Quantum Max Cut on a triangulated polyhedron with 12 vertices, with weights

On 12 qubits, hᵢⱼ = (1 − SWAPᵢⱼ)/2 projects on a singlet. Bound the top eigenvalue λ of Σ w hᵢⱼ over the 30 edges:
w = 2 on the path 1–2–…–6, 1–4, 2–5, 3–7, 3–9, 5–10, 6–11, 6–12, 7–8, 7–11, 8–9, 9–11, 10–11, 10–12
w = 1 on 1–3, 1–5, 2–6, 2–7, 3–8, 4–9, 4–10, 5–12, 6–7, 8–11, 9–10, 11–12

Bounds are rounded outwards (lower ones down, upper ones up). Percentages come from the printed bounds, and the share of λ that the matching achieves is rounded down.

Any state's score bounds λ from below. A maximum cut, {1,3,5,8,11,12} | {2,4,6,7,9,10}, misses 1–3, 1–5, 2–6, 2–7, 3–8, 4–9, 4–10, 5–12, 6–7, 8–11, 9–10, 11–12, and scores 36/2 as a product state. Singlets on the matching 1–4, 2–5, 3–9, 6–11, 7–8, 10–12 leave 1/4 on the other edges, and score 12 + 36/4 = 21.

From above, a star of d edges has Σh ≤ (d+1)/2, so the positive parts of 2⟨h⟩ − 1 form a fractional matching. Its dual, yᵢ + yⱼ ≥ w with y = 3/2 on {1,3,5,8,11,12} and 1/2 on {2,4,6,7,9,10}, gives λ ≤ (48 + 12)/2 = 30.

Squares of Hermitian operators are nonnegative, and expand by h² = h and {hᵢⱼ, hᵢₖ} = (hᵢⱼ + hᵢₖ − hⱼₖ)/2. Images are under the 12 symmetries generated by (3 5)(6 7)(8 12)(9 10), (2 4)(6 10)(7 9) and (1 8)(2 7)(4 9)(5 11).
  (2 − (h₁,₂ + h₂,₃ + h₂,₅))² = 4 − 2(h₁,₂ + h₂,₃ + h₂,₅) − 0.5(h₁,₃ + h₁,₅ + h₃,₅), weight 13, 6 images
  (9 − 5h₁,₂ − 4(h₂,₃ + h₂,₅) − (h₂,₆ + h₂,₇))² = 81 − 40h₁,₂ − 34(h₂,₃ + h₂,₅) − 10(h₂,₆ + h₂,₇ + h₁,₃ + h₁,₅) − 2.5(h₁,₆ + h₁,₇) − 8h₃,₅ − 2(h₃,₆ + h₃,₇ + h₅,₆ + h₅,₇) − 0.5h₆,₇, weight 10, 6 images
  (5 − 2(h₂,₃ + h₃,₄ + h₃,₇ + h₃,₉))² = 25 − 10(h₂,₃ + h₃,₄ + h₃,₇ + h₃,₉) − 2(h₂,₄ + h₂,₇ + h₂,₉ + h₄,₇ + h₄,₉ + h₇,₉), weight 4, 3 images
The weighted sum is ≥ 0, with constant 6×13×4 + 6×10×81 + 3×4×25 = 5472. Dropping non-edges, each coefficient of −h should reach 213w:
  1–2, 1–4, 6–12, 7–8, 8–9, 10–12: 13×2 + 10×40 = 426
  1–3, 1–5, 3–8, 5–12, 8–11, 11–12: 2×13×0.5 + 2×10×10 = 213
  12 edges like 2–3: 13×2 + 10×34 + 10×2 + 4×10 = 426
  2–6, 2–7, 4–9, 4–10, 6–7, 9–10: 2×10×10 + 10×0.5 + 4×2 = 213
So λ ≤ 5472/213 < 25.6902.

Diagonalization certifies 24.0541 ≤ λ ≤ 24.0542. Measured from the lower end, the stars are 25% off and these squares 6.8%. At level k of a hierarchy, a semidefinite program finds the best sum of squares of degree-k polynomials in Paulis or swaps:
  Pauli level 1 (11 moments): λ ≤ 31.0476, 29% off
  swap level 1 (163 moments): λ ≤ 24.4526, 1.7% off
  Pauli level 2 (163 moments, 0.2 s): λ ≤ 24.1498, 0.40% off

Uncertified ⟨h⟩ at swap level 1 (in brackets, the top eigenstate), for one edge of each symmetry class: 0.74 (0.75) on 1–2, 0.10 (0.09) on 1–3, 0.57 (0.56) on 2–3, 0.23 (0.18) on 2–6. The relaxation puts 4.055 on the 10 pairs within {1…5}, where a total spin ≥ 1/2 allows (5 − 1)(5 + 3)/8 = 4. That constraint with its symmetry images gives 24.3767, closing 19% of the gap.

Total spin 6 scores 0. For each lower total spin S, the top eigenvalue, and its bound from swap level 1 with ⟨hS²⟩ = S(S+1)⟨h⟩ imposed:
  S = 5, irrep [11,1], dimension 12 − 1 = 11: 7; bound 7.140
  S = 4, irrep [10,2], dimension 66 − 12 = 54: 13.319; bound 13.626
  S = 3, irrep [9,3], dimension 220 − 66 = 154: 17.980; bound 18.336
  S = 2, irrep [8,4], dimension 495 − 220 = 275: 20.365; bound 21.543
  S = 1, irrep [7,5], dimension 792 − 495 = 297: 22.893; bound 23.592
  S = 0, irrep [6,6], dimension 924 − 792 = 132: 24.054; bound 24.413
Only S = 0 has a bound reaching λ.

By the printed squares alone, the matching achieves 21/25.6902 ≥ 81.7% of λ.